The critical coupling of a finite-range well in three dimensions

(a) A particle in three dimensions has H = p² − λv, with ħ = 1, v = r for r < 1 and v = 0 beyond. Enclose the coupling λ₁ above which it has a negative level.
(b) Enclose the coupling λ₁ above which it has a negative level with angular momentum ℓ = 2. The rest is as in (a).
(c) Enclose the coupling λ₁ above which it has a negative level with angular momentum ℓ = 3. The rest is as in (a).

Bounds are rounded outwards (lower ones down, upper ones up), and β is rounded up. Gaps and percentages come from the rounded numbers as printed.

(a) The lowest state f is radial. Here ∇²f = f″ + 2f′/r, with weight r². At zero energy f ∝ 1/r outside, so f′(1) = −f(1). Let G invert f ↦ −∇²f; here Grⁿ = (n + 3 − rⁿ⁺²)/((n + 2)(n + 3)). Then 1/λ₁ is the top eigenvalue of the positive Birman–Schwinger operator K = Gv. The trace of K is (Gv)(0) = 1/3, so λ₁ ≥ 3.

For f > 0 and g = Kf, −∇²g = vf, so Barta's inequality and the Rayleigh quotient of g give inf f/g ≤ λ₁ ≤ ∫vfg/∫vg². Integrals use ∫rⁿ = 1/(n + 3) with the weight.

With f = 3 − r², vf = 3r − r³ and g = (1/60)h, where h = 48 − 15r³ + 2r⁵.
  (48 − 15r³ + 2r⁵)(f/g − 24/7) = 108/7 − 60r² + 360r³/7 − 48r⁵/7 = (1 − r)²[r(1 − r)(144/7 + 48r/7) + 72r/7 + 108/7] ≥ 0
  ∫vfh = 36 − 8 − 45/7 + 7/3 − 2/11 = 5480/231
  ∫vh² = 576 − 1440/7 + 64/3 + 45/2 − 5 + 2/7 = 17195/42
So λ₁ ≥ 24/7 > 3.428571 and λ₁ ≤ 60·(5480/231)/(17195/42) < 3.476698.

By the trace, K's other eigenvalues are at most 1/3 − 37829/131520 ≤ 0.046 = β. This f has ∫vf² = 9/4 − 1 + 1/8 = 11/8, and Temple's inequality for K gives λ₁ ≥ (∫vfg − β∫vf²)/(∫vg² − β∫vfg) = (274/693 − 0.046·(11/8))/(3439/30240 − 0.046·(274/693)) > 3.476517.

So 3.476517 ≤ λ₁ ≤ 3.476698, a gap of 0.0052% of λ₁ itself. Numerically (uncertified) λ₁ ≈ 3.4766190. On the same scale the lower bounds 3.000000, 3.428571 and 3.476517 miss it by 14%, 1.4% and 0.0029%, and the upper by 0.0023%.

(b) Writing ψ = r²Yf(r), with Y a spherical harmonic, makes f a radial function in 7 dimensions, with ∇²f = f″ + 6f′/r and weight r⁶. At zero energy f ∝ 1/r⁵ outside, so f′(1) = −5f(1). Let G invert f ↦ −∇²f; here Grⁿ = ((n + 7)/5 − rⁿ⁺²)/((n + 2)(n + 7)). The trace of K is (Gv)(0) = 1/15, so λ₁ ≥ 15.

Integrals use ∫rⁿ = 1/(n + 7) with the weight.

With f = 7 − 5r², vf = 7r − 5r³ and g = (1/120)h, where h = 32 − 35r³ + 12r⁵.
  (32 − 35r³ + 12r⁵)(f/g − 49/2) = 56 − 600r² + 1715r³/2 − 294r⁵ = (r − 7/12)²[(1 − r)(637/8 + 637r + 294r²) + 3001/36] + 5593/10368 + 1687r/3456 + 4r² ≥ 0
  ∫vfh = 28 − 16 − 245/11 + 259/13 − 4 = 808/143
  ∫vh² = 128 − 2240/11 + 768/13 + 175/2 − 105/2 + 8 = 3781/143
So λ₁ ≥ 49/2 = 24.5 and λ₁ ≤ 120·(808/143)/(3781/143) = 96960/3781 < 25.6441.

By the trace, K's other eigenvalues are at most 1/15 − 3781/96960 ≤ 0.028 = β. This f has ∫vf² = 49/8 − 7 + 25/12 = 29/24, and Temple's inequality for K gives λ₁ ≥ (∫vfg − β∫vf²)/(∫vg² − β∫vfg) = (101/2145 − 0.028·(29/24))/(3781/2059200 − 0.028·(101/2145)) > 25.5978.

So 25.5978 ≤ λ₁ ≤ 25.6441, a gap of 0.18% of λ₁ itself. Numerically (uncertified) λ₁ ≈ 25.63818. On the same scale the lower bounds 15.0000, 24.5000 and 25.5978 miss it by 41%, 4.4% and 0.16%, and the upper by 0.023%.

(c) Writing ψ = r³Yf(r), with Y a spherical harmonic, makes f a radial function in 9 dimensions, with ∇²f = f″ + 8f′/r and weight r⁸. At zero energy f ∝ 1/r⁷ outside, so f′(1) = −7f(1). Let G invert f ↦ −∇²f; here Grⁿ = ((n + 9)/7 − rⁿ⁺²)/((n + 2)(n + 9)). The trace of K is (Gv)(0) = 1/21, so λ₁ ≥ 21.

Integrals use ∫rⁿ = 1/(n + 9) with the weight.

With f = 9 − 7r², vf = 9r − 7r³ and g = (1/420)h, where h = 96 − 126r³ + 49r⁵.
  (96 − 126r³ + 49r⁵)(f/g − 37) = 228 − 2940r² + 4662r³ − 1813r⁵ = (r − 1/2)²[(1 − r)(1295/4 + 3626r + 1813r²) + 1967/4] + (193/8 − 161r/16) ≥ 0
  ∫vfh = 432/5 − 56 − 1134/13 + 441/5 − 343/17 = 12368/1105
  ∫vh² = 4608/5 − 24192/13 + 3136/5 + 3969/4 − 686 + 2401/20 = 14843/130
So λ₁ ≥ 37 and λ₁ ≤ 420·(12368/1105)/(14843/130) < 41.173.

So 37.000 ≤ λ₁ ≤ 41.173, a gap of 10% of λ₁ itself. Numerically (uncertified) λ₁ ≈ 41.1267. On the same scale the lower bounds 21.000 and 37.000 miss it by 49% and 10%, and the upper by 0.11%.